Spectral gap of a quantum graph with nine vertices and 13 wires

The wires are BE, CD, DF, EH of length 1; AB, BG, CE, FG of length 2; AD, AH, BC, FH, GI of length 3. The Hamiltonian is −d²/dx², with ψ continuous and outgoing slopes that add up to zero at each vertex, so λ₁ = 0. Bound the gap λ₂. How far does it rise when two vertices are merged?

Bounds are rounded outwards (lower ones down, upper ones up). Percentages and ratios come from the printed bounds.

Cutting GI disconnects the graph, so rearrangement compares it only with an interval of the same length 27 (Nicaise): λ₂ ≥ π²/729 ≥ 0.0135.

From above, take ψ linear on each wire, with A = −2, B = −1, C = −2, D = −1, E = −2, F = 0, G = 4, H = −2, I = 10.

wire | ℓ | ∫ψ′² | ∫ψ | ∫ψ²
AB | 2 | 1/2 | −3 | 14/3
AD | 3 | 1/3 | −9/2 | 7
AH | 3 | 0 | −6 | 12
BC | 3 | 1/3 | −9/2 | 7
BE | 1 | 1 | −3/2 | 7/3
BG | 2 | 25/2 | 3 | 26/3
CD | 1 | 1 | −3/2 | 7/3
CE | 2 | 0 | −4 | 8
DF | 1 | 1 | −1/2 | 1/3
EH | 1 | 0 | −2 | 4
FG | 2 | 8 | 4 | 32/3
FH | 3 | 4/3 | −3 | 4
GI | 3 | 12 | 21 | 156
all | 27 | 38 | −5/2 | 227

With its mean removed, λ₂ ≤ 38/(227 − (−5/2)²/27) = 216/1289 ≤ 0.1676.

On all such functions, ∫ψ′² − 0.15∫ψ² has the diagonal (0.7667, 1.933, 1.533, 2.083, 2.3, 1.533, 0.9833, 1.317, 0.1833) and the off-diagonals −1.025 for ℓ = 1, −0.55 for ℓ = 2 and −0.4083 for ℓ = 3. Of its pivots 0.767, 1.54, 1.42, 0.957, 0.421, −1.45, 2.90, 2.48, 0.032, one is negative, so these functions' gap exceeds 0.15. The rest of a general ψ vanishes at the vertices, adds its energy without a cross term, and costs at least π²/9. By Cauchy–Schwarz, 1/λ₂ ≤ 1/0.15 + 9/π², so λ₂ ≥ 0.1319. Dividing the wires into equal elements, the same two arguments give:

length | nodes | lower | upper | width/upper | time
1 | 23 | 0.1479 | 0.1502 | 1.5% | 2 ms
1/2 | 50 | 0.14825 | 0.14882 | 0.38% | 4 ms
1/4 | 104 | 0.14832 | 0.14847 | 0.10% | 8 ms
1/8 | 212 | 0.148348 | 0.148384 | 0.024% | 30 ms

On a wire of length ℓ, a solution of energy k² is fixed by its end values, which allows an exact count. The number of levels below k² is Σ⌊kℓ/π⌋ plus the number of negative Gaussian pivots of the vertex matrix with diagonal Σ cot kℓ and off-diagonals −1/sin kℓ.

Here every kℓ is below π, so only the pivots count.

k | pivots, A to I | count
0.38516 | 1.91, 3.89, 3.63, 2.27, 0.501, −13.7, 5.68, 5.93, 4.5×10⁻⁵ | 1
0.38517 | 1.91, 3.89, 3.63, 2.27, 0.501, −13.7, 5.68, 5.93, −1.1×10⁻⁵ | 2

The count alone gives 0.1483482 ≤ λ₂ ≤ 0.1483560, and its lower bound is 11 times the first one.

Merging is one constraint, so the new gap lies between λ₂ and λ₃. The same count gives λ₃ ≤ 0.3916, and is repeated for eight of the 36 pairs, starting where the trial ψ differs most.

merged | trial ψ at its vertices | new λ₂ ≥ | new λ₂ ≤ | change of midpoint
A with I | −2, 10 | 0.35340 | 0.35341 | +138%
D with I | −1, 10 | 0.29130 | 0.29131 | +96%
G with H | 4, −2 | 0.23026 | 0.23027 | +55%
A with F | −2, 0 | 0.15829 | 0.15830 | +6.7%
A with D | −2, −1 | 0.15088 | 0.15089 | +1.7%
C with D | −2, −1 | 0.14892 | 0.14893 | +0.39%
A with E | −2, −2 | 0.14955 | 0.14956 | +0.81%
E with H | −2, −2 | 0.14900 | 0.14901 | +0.44%

Among these, the largest rise is 138%, for A with I.